Free energy of a sixteen-vertex model on the square lattice

Each edge of the infinite square lattice is empty (0) or carries a bond (1). A vertex has Boltzmann weight 1 with no bond; 2 with one bond or four bonds; and is otherwise forbidden. Bound κ = lim Z^(1/N), where Z sums these weights on a rectangle of N vertices, with the outgoing edges free. The free energy per vertex is −kT ln κ.

Bounds are rounded outwards (lower ones down, upper ones up), and the gaps between them come from the printed numbers.

Let λₙ and μₙ be the growth factors of Z per row on an open strip and on a cylinder, with rows of n vertices. Building Z column by column instead uses a matrix S that is symmetric, because the weights are mirror symmetric. Rayleigh's principle for S, with half of a strip as trial vector, gives κ^(n−m) ≥ λₙ/λₘ for even m < n, and tr Sⁿ gives κⁿ ≤ μₙ for even n (Calkin–Wilf).

Each growth factor is the top eigenvalue of a transfer matrix T, in which a row stands for the n edges that lead to the next. Rows equivalent under spatial symmetry form one class. Entry (i, j) sums the weights of all rows of class j that can follow one of class i. Rows that are forbidden, or that nothing can follow, are left out.

With no vertices a row is one free edge, so λ₀ = 2.
Strip of 1, on 0, 1: T = [5 2; 2 2], so λ₁ = 6.
Strip of 2, on 00, 01, 11: T = [13 12 4; 6 8 0; 4 0 4], so λ₂ = 20.
Cylinder of 2, joined both ways round, on 00, 01, 11: T = [9 4 4; 2 4 0; 4 0 4], so μ₂ = 12.
Strip of 3, on 000, 001, 010, 011, 101, 111: T = [33 28 18 24 4 8; 14 16 12 8 8 0; 18 24 8 0 8 0; 12 8 0 8 0 0; 4 16 8 0 0 0; 8 0 0 0 0 8] has the characteristic factor x² − 56x − 640, so λ₃ = 28 + 4√89 ≈ 65.736.
Cylinder of 3, on 000, 001, 011, 111: T = [13 30 12 8; 10 16 8 0; 4 8 0 0; 8 0 0 8] maps (25, 15, 6, 7) to (903, 538, 220, 256), so 538/15 ≤ μ₃ ≤ 220/6. Numerically, μ₃ ≈ 36.060.
Strip of 4, on 0000, 0001, 0010, 0011, 0101, 0110, 0111, 1001, 1011, 1111: T = [85 76 84 56 24 36 48 20 16 16; 38 48 40 8 32 24 16 8 16 0; 42 40 60 24 40 0 0 8 16 0; 28 8 24 40 0 0 0 0 16 0; 12 32 40 0 16 0 0 16 0 0; 36 48 0 0 0 16 0 16 0 0; 24 16 0 0 0 0 16 0 0 0; 20 16 16 0 32 16 0 16 0 0; 8 16 16 16 0 0 0 0 0 0; 16 0 0 0 0 0 0 0 0 16] maps (188, 94, 100, 50, 50, 60, 30, 47, 25, 15) to (40704, 20352, 21632, 10816, 10816, 12992, 6496, 10176, 5408, 3248), so 21632/100 ≤ λ₄ ≤ 3248/15. Numerically, λ₄ ≈ 216.45.
Cylinder of 4, on 0000, 0001, 0011, 0101, 0111, 1111: T = [49 72 80 8 32 16; 18 52 16 24 16 0; 20 16 32 0 0 0; 4 48 0 16 0 0; 8 16 0 0 0 0; 16 0 0 0 0 16] maps (38, 18, 12, 10, 5, 6) to (4454, 2132, 1432, 1176, 592, 704), so 4454/38 ≤ μ₄ ≤ 1432/12. Numerically, μ₄ ≈ 118.04.

Each eigenvalue lies between a Rayleigh quotient and the largest ratio (Tv)ᵢ/vᵢ of a positive vector (Collatz–Wielandt), and what follows uses those enclosures unrounded, or the exact values. The table skips some odd n, takes the best m, and gives the least gap so far in ln κ over the estimated entropy, Δ ≈ 0.624 per vertex.
n | m | κ ≥ | κ ≤ | gap/Δ | time
1 | 0 | 3.0000 | – | – | <0.01 s
2 | 0 | 3.1622 | 3.4642 | 15% | <0.01 s
3 | 2 | 3.2867 | – | 8.4% | <0.01 s
4 | 2 | 3.2897 | 3.2962 | 0.32% | <0.01 s
5 | 4 | 3.2919 | – | 0.21% | <0.01 s
6 | 4 | 3.29198 | 3.29219 | 0.010% | <0.01 s
8 | 6 | 3.2920313 | 3.2920398 | 0.00041% | <0.01 s
10 | 8 | 3.29203281 | 3.29203324 | 2.1×10⁻⁵% | 0.01 s
12 | 10 | 3.292032879 | 3.292032903 | 1.2×10⁻⁶% | 0.03 s

Parity matters here: λ₂/λ₁ = 3.333 exceeds κ.

Altogether 1.1915052703 ≤ ln κ ≤ 1.1915052777. With all weights raised to the powers 1 ∓ 0.0002, μ₁₂ gives κ ≤ 3.291658988 and κ ≤ 3.292406871. As ln κ is convex in that power, chords to κ ≥ 3.292032879 bound its slope, the mean log weight per vertex: 0.567904 ≤ ⟨ln w⟩ ≤ 0.567994. So the entropy has 0.623511 ≤ ln κ − ⟨ln w⟩ ≤ 0.623602.